Stability against breakup of charges (−3, +3, +1, −1) of masses (10, 5, 1.5, 1) in a plane

Four point charges move in a continuous plane, with H = Σ pᵢ²/2mᵢ + Σᵢ<ⱼ qᵢqⱼ/rᵢⱼ and ħ = 1. Particles 1 to 4 have charges −3, +3, +1, −1 and masses 10, 5, 1.5, 1. E is the bottom of the spectrum, at zero total momentum. Labels such as 12 name groups of particles. Is there a bound state, and by how much?

All bounds are rounded outwards (lower ones down, upper ones up). Percentages come from the printed numbers and, except the first trial function's, are rounded down.

By the HVZ theorem the continuum starts at the lowest breakup into two fragments. A trial energy proves binding only against lower bounds on those. A fragment with no attraction counts as 0, and a pair with attraction −g/r and ν = 1/mᵢ + 1/mⱼ has −2g²/ν. Triples are bounded below by a verified local energy (Barta) or by their pairs. Upper bounds come from Gaussians or from their own breakups. Rounded outwards:
12: g = 9, ν = 0.3, energy −540
13: g = 3, ν = 23/30, energy [−23.4783, −23.4782]
24: g = 3, ν = 1.2, energy −15
34: g = 1, ν = 5/3, energy −1.2
123: [−541.0458, −540.0000], not shown to be below its pair 12
124: [−540.8820, −540.0000], not shown to be below its pair 12
134: [−23.5210, −23.4782], not shown to be below its pair 13
234: [−15.0248, −15.0000], not shown to be below its pair 24

The breakups are:
fragments | their charges | energy
12 + 34 | 0, 0 | −541.2
124 + 3 | −1, +1 | [−540.8820, −540.0000]
123 + 4 | +1, −1 | [−541.0458, −540.0000]
13 + 24 | −2, +2 | [−38.4783, −38.4782]
134 + 2 | −3, +3 | [−23.5210, −23.4782]
234 + 1 | +3, −3 | [−15.0248, −15.0000]
14 + 23 | −4, +4 | 0
The lowest is 12 + 34.

A first trial function is exp(−Σ aᵢⱼrᵢⱼ²), with a₁₂ = 1400, a₁₃ = 0.16, a₂₄ = 0.066, a₃₄ = 0.52 and the rest zero. Its kinetic energy is Σaν ≈ (1400 × 0.3 + 0.16 × 23/30 + 0.066 × 1.2 + 0.52 × 5/3) ≈ 421. Each ⟨1/r⟩ is √(2π/Ω), where Ω is the pair's resistance in a network of conductances aᵢⱼ: Ω₁₂ = 7.143×10⁻⁴, Ω₁₃ = 4.575, Ω₁₄ = 5.309, Ω₂₃ = 4.576, Ω₂₄ = 5.309, Ω₃₄ = 1.765. The potential energy is −9 × 93.79 − 3 × 1.172 + 3 × 1.088 + 3 × 1.172 − 3 × 1.088 − 1.887 ≈ −846. The total, about −425, is 21% short of −541.2000.

Sums of such Gaussians, with every aᵢⱼ locally optimized as a random search adds terms, under a growing cap on their widths, give in ball arithmetic the upper bounds U. Margins are relative, and rounded down.
Gaussians | U | margin below −541.2000 | seconds
1 | −425.05 | −21.5% | 0.1
3 | −533.68 | −1.39% | 0.4
8 | −540.87 | −0.0610% | 0.8
20 | −541.1681 | −0.00590% | 1.5
60 | −541.1987 | −2.41×10⁻⁴% | 3.0
200 | −541.1990 | −1.85×10⁻⁴% | 8.1

The best U stays 0.0010 above the fragments' upper bound, with ⟨r₂₄⟩ = 14 in the last trial state. So no binding is found, though these bounds don't exclude it. A separate splitting of H into triples gives E ≥ −542.7, so the binding energy is at most 1.50.